A one-dimensional mixture of three Bose gases and one Fermi gas with contact repulsion

Spinless particles fill an infinite line, with ħ = 1, total density 1 and pair potentials λc δ(x − x′). We bound the ground-state energy per particle, E, at λ = 0.05, 0.2, 0.5 and 2.

Species | Density | Mass | c with A | c with B | c with C | c with D
A (boson) | 0.2 | 1 | 5 | 3 | 0 | 3
B (boson) | 0.2 | 1 | 3 | 4 | 5 | 4
C (boson) | 0.4 | 1 | 0 | 5 | 4 | 1
D (fermion) | 0.2 | 1 | 3 | 4 | 1 | –

Bounds on E and e(γ) are rounded outwards (lower ones down, upper ones up). Gaps come from the printed numbers.

A Lieb–Liniger gas of density n, inverse mass μ and coupling g has the energy density μn³e(γ)/2, with γ = g/(μn). Here e rises from γ at weak coupling to π²/3, and is enclosed from its integral equation, at the unrounded γ. The lowest state of any symmetry is bosonic, so this is a lower bound for any set of species that share μ and g. Split H into such pieces, where the μ's of those that hold a species add to at most its 1/mass, and the g's of those that hold a pair to at most its λc. The pieces' energies add to a lower bound. Like fermions never meet, so their coupling counts as ∞.

λ | Piece | n | μ | g | γ | e(γ) ≥ | Energy
0.05 | BCD | 0.8 | 0.12 | 0.05 | 0.521 | 0.3786 | 0.01163
0.05 | AD | 0.4 | 0.16 | 0.15 | 2.34 | 1.163 | 0.00595
0.05 | BC | 0.6 | 0.878 | 0.15 | 0.285 | 0.2254 | 0.02137
0.05 | A | 0.2 | 0.84 | 0.1 | 0.595 | 0.4230 | 0.00142
0.05 | D | 0.2 | 0.72 | ∞ | ∞ | 3.289 | 0.00947
So E ≥ 0.0498. Unused coupling: AB 0.15, BC 0.05, BD 0.15.
0.2 | BCD | 0.8 | 0.26 | 0.2 | 0.962 | 0.6201 | 0.0413
0.2 | AD | 0.4 | 0.54 | 0.6 | 2.78 | 1.292 | 0.0223
0.2 | BC | 0.6 | 0.74 | 0.6 | 1.35 | 0.8000 | 0.0639
0.2 | A | 0.2 | 0.46 | 0.4 | 4.35 | 1.653 | 0.0030
0.2 | D | 0.2 | 0.2 | ∞ | ∞ | 3.289 | 0.0026
So E ≥ 0.133. Unused coupling: AB 0.6, BC 0.2, BD 0.6.
0.5 | BCD | 0.8 | 0.29 | 0.5 | 2.16 | 1.102 | 0.0818
0.5 | AD | 0.4 | 0.71 | 1.5 | 5.28 | 1.814 | 0.0412
0.5 | BC | 0.6 | 0.71 | 1.5 | 3.52 | 1.480 | 0.1135
0.5 | A | 0.2 | 0.29 | 1 | 17.2 | 2.649 | 0.0031
So E ≥ 0.239. Unused coupling: AB 1.5, BC 0.5, BD 1.5.
2 | BCD | 0.8 | 0.41 | 2 | 6.10 | 1.931 | 0.2027
2 | AD | 0.4 | 0.589 | 6 | 25.5 | 2.831 | 0.0534
2 | BC | 0.6 | 0.589 | 6 | 17.0 | 2.640 | 0.1679
2 | A | 0.2 | 0.411 | 4 | 48.7 | 3.035 | 0.0050
2 | D | 0.2 | 0.001 | ∞ | ∞ | 3.289 | 0.00001
So E ≥ 0.429. Unused coupling: AB 6, BC 2, BD 6.

From above, a group of species shares one Lieb–Liniger wavefunction, with μ averaged over its particles and g over its pairs. Groups that overlap are independent, and add the mean field λc n n′ for each two of their species. Separate domains divide the line; n is then the density inside one, and its energy is weighted by its share.

λ | Group | Domain (share) | n | μ | g | γ | e(γ) ≤ | Energy
0.05 | A | 1 (0.8) | 0.25 | 1 | 0.25 | 1.00 | 0.6393 | 0.00400
0.05 | C | 1 (0.8) | 0.5 | 1 | 0.2 | 0.400 | 0.3030 | 0.01515
0.05 | D | 1 (0.8) | 0.25 | 1 | ∞ | ∞ | 3.290 | 0.02056
0.05 | B | 2 (0.2) | 1 | 1 | 0.2 | 0.200 | 0.1647 | 0.01647
Mean field adds 0.01250, so E ≤ 0.0687.
0.2 | A | 1 (0.76) | 5/19 | 1 | 1 | 3.80 | 1.543 | 0.0107
0.2 | C | 1 (0.76) | 10/19 | 1 | 0.8 | 1.52 | 0.8705 | 0.0482
0.2 | D | 1 (0.76) | 5/19 | 1 | ∞ | ∞ | 3.290 | 0.0228
0.2 | B | 2 (0.24) | 5/6 | 1 | 0.8 | 0.960 | 0.6195 | 0.0430
Mean field adds 0.0526, so E ≤ 0.178.
0.5 | A | 1 (0.75) | 4/15 | 1 | 2.5 | 9.38 | 2.265 | 0.0161
0.5 | C | 1 (0.75) | 8/15 | 1 | 2 | 3.75 | 1.532 | 0.0872
0.5 | D | 1 (0.75) | 4/15 | 1 | ∞ | ∞ | 3.290 | 0.0234
0.5 | B | 2 (0.25) | 0.8 | 1 | 2 | 2.50 | 1.212 | 0.0776
Mean field adds 0.1333, so E ≤ 0.338.
2 | A | 1 (0.49) | 20/49 | 1 | 10 | 24.5 | 2.816 | 0.0469
2 | C | 1 (0.49) | 40/49 | 1 | 8 | 9.80 | 2.297 | 0.3061
2 | B | 2 (0.23) | 20/23 | 1 | 8 | 9.20 | 2.251 | 0.1702
2 | D | 3 (0.28) | 5/7 | 1 | ∞ | ∞ | 3.290 | 0.1679
So E ≤ 0.692.

Method | λ = 0.05 | λ = 0.2 | λ = 0.5 | λ = 2
E ≥, pieces of one species (0.1 s per λ) | 0.0304 | 0.060 | 0.088 | 0.124
E ≥, pieces of up to two species (0.09 s) | 0.0464 | 0.120 | 0.211 | 0.357
E ≥, pieces of up to three species (0.1 s) | 0.0498 | 0.133 | 0.239 | 0.429
E ≥, pieces of up to four species (0.1 s) | 0.0498 | 0.133 | 0.239 | 0.429
E ≤, all independent | 0.0745 | 0.237 | 0.529 | 1.885
E ≤, one group | 1.6450 | 1.645 | 1.645 | 1.645
E ≤, all apart | 0.1682 | 0.396 | 0.668 | 1.181
E ≤, best grouping | 0.0687 | 0.178 | 0.338 | 0.692
best gap/upper bound | 28% | 25% | 29% | 38%